Lowest level of a decomino with free and hard walls

· A B C D
E F G H ·
I J · · ·

In the union of these 10 unit squares, a particle has the energy ∫|∇ψ|² + ∮αψ², so that ∂ψ/∂n + αψ = 0 on the boundary. Here α = ∞ (hard, ψ = 0) along the right of J and the right of D; and α = 0 (free, or Neumann) on every other wall. Bound the lowest eigenvalue λ, in the continuum. How does λ respond to a change of one wall?

Bounds are rounded outwards (lower ones down, upper ones up). Gaps come from the printed bounds.

Along a straight run of squares, the energy per unit probability is at least the lowest level of an interval with the same length and end coefficients.

direction | runs | length | α at the ends | level ≥
along x | ABCD | 4 | 0, ∞ | 0.154
along x | EFGH | 4 | 0, 0 | 0
along x | IJ | 2 | 0, ∞ | 0.616
along y | AFJ | 3 | 0, 0 | 0
along y | BG, CH, EI | 2 | 0, 0 | 0
along y | D | 1 | 0, 0 | 0

No square's two runs are cheaper than E's, so slicing gives only λ ≥ 0.

From above, try a piecewise bilinear ψ with these corner values:

 · 20 20 18 11  0
17 16 17 16 13  0
16 13  0 16 18  ·
15 11  0  ·  ·  ·

Summed over A to J, ∫|∇ψ|² = (76 + 52 + 166 + 874 + 52 + 1012 + 1060 + 64 + 88 + 874)/6 = 2159/3 and ∫ψ² = (12028 + 11368 + 7648 + 1732 + 8674 + 5218 + 5860 + 8956 + 6850 + 1732)/36 = 35033/18. So λ ≤ 12954/35033 ≤ 0.3698.

Hersch's method gives each shared edge its own number p, and adds p∫ψ² over that edge to the energy on one side and −p∫ψ² on the other, which changes nothing in total. Each square then separates into intervals with these Robin coefficients at their ends (α at walls), and λ is at least the lowest square's level. The table gives each interval's two coefficients and its ground state, with rounded constants and coordinates measured within the square, and adds up the exact levels, each rounded down.

square | x ends: ground state | y ends: ground state | level ≥
A | (0, 0.03): cos(0.172x) | (0.17, 0): cos(0.401(1−y)) | 0.029 + 0.160 = 0.189
B | (−0.03, 0.16): cos(0.346x + 0.086) | (0.08, 0): cos(0.279(1−y)) | 0.119 + 0.077 = 0.196
C | (−0.16, 0.93): cos(0.701x + 0.22) | (−0.27, 0): cosh(0.544(1−y)) | 0.490 − 0.297 = 0.193
D | (−0.93, ∞): sin(0.455(1−x)) | (0, 0): 1 | 0.207
E | (0, 0.05): cos(0.222x) | (0.16, 0): cos(0.390(1−y)) | 0.049 + 0.151 = 0.200
F | (−0.05, −0.24): cosh(0.554x − 0.090) | (0.97, −0.17): cos(0.706y − 0.94) | −0.308 + 0.497 = 0.189
G | (0.24, 0.05): cos(0.524x − 0.43) | (0, −0.08): cosh(0.287y) | 0.274 − 0.083 = 0.191
H | (−0.05, 0): cosh(0.225(1−x)) | (0, 0.27): cos(0.497y) | −0.051 + 0.247 = 0.196
I | (0, 0.41): cos(0.600x) | (0, −0.16): cosh(0.411y) | 0.359 − 0.169 = 0.190
J | (−0.41, ∞): sin(1.26(1−x)) | (0, −0.97): cosh(1.17y) | 1.575 − 1.380 = 0.195

Hence λ ≥ 0.189, set by A and F. Subdividing tightens this. Each row below uses the optimal p on its grid for the lower bound, and Rayleigh–Ritz with piecewise biquadratic functions for the upper one. Graded parts grow as 1:3:5:… from both ends.

parts per side | numbers p | functions | lower | upper | gap/upper | time
1 | 12 | 51 | 0.194 | 0.307 | 37% | 7 ms
2 equal | 64 | 183 | 0.219 | 0.291 | 25% | 20 ms
4 graded | 288 | 687 | 0.243 | 0.276 | 12% | 40 ms
8 graded | 1216 | 2655 | 0.256 | 0.271 | 5.5% | 0.1 s
16 graded | 4992 | 10431 | 0.2622 | 0.2680 | 2.2% | 0.7 s

With a single wall changed, the same two methods give these enclosures of λ, for seven of the ten walls.

wall | α | lower | upper
right of J | ∞ → 0 | 0.05359 | 0.05364
right of D | ∞ → 0 | 0.1228 | 0.1279
bottom of IJ | 0 → ∞ | 0.3219 | 0.3299
left of A | 0 → ∞ | 0.475 | 0.489
top of E | 0 → ∞ | 0.396 | 0.410
right of H | 0 → ∞ | 0.3830 | 0.3921
left of EI | 0 → ∞ | 0.3557 | 0.3635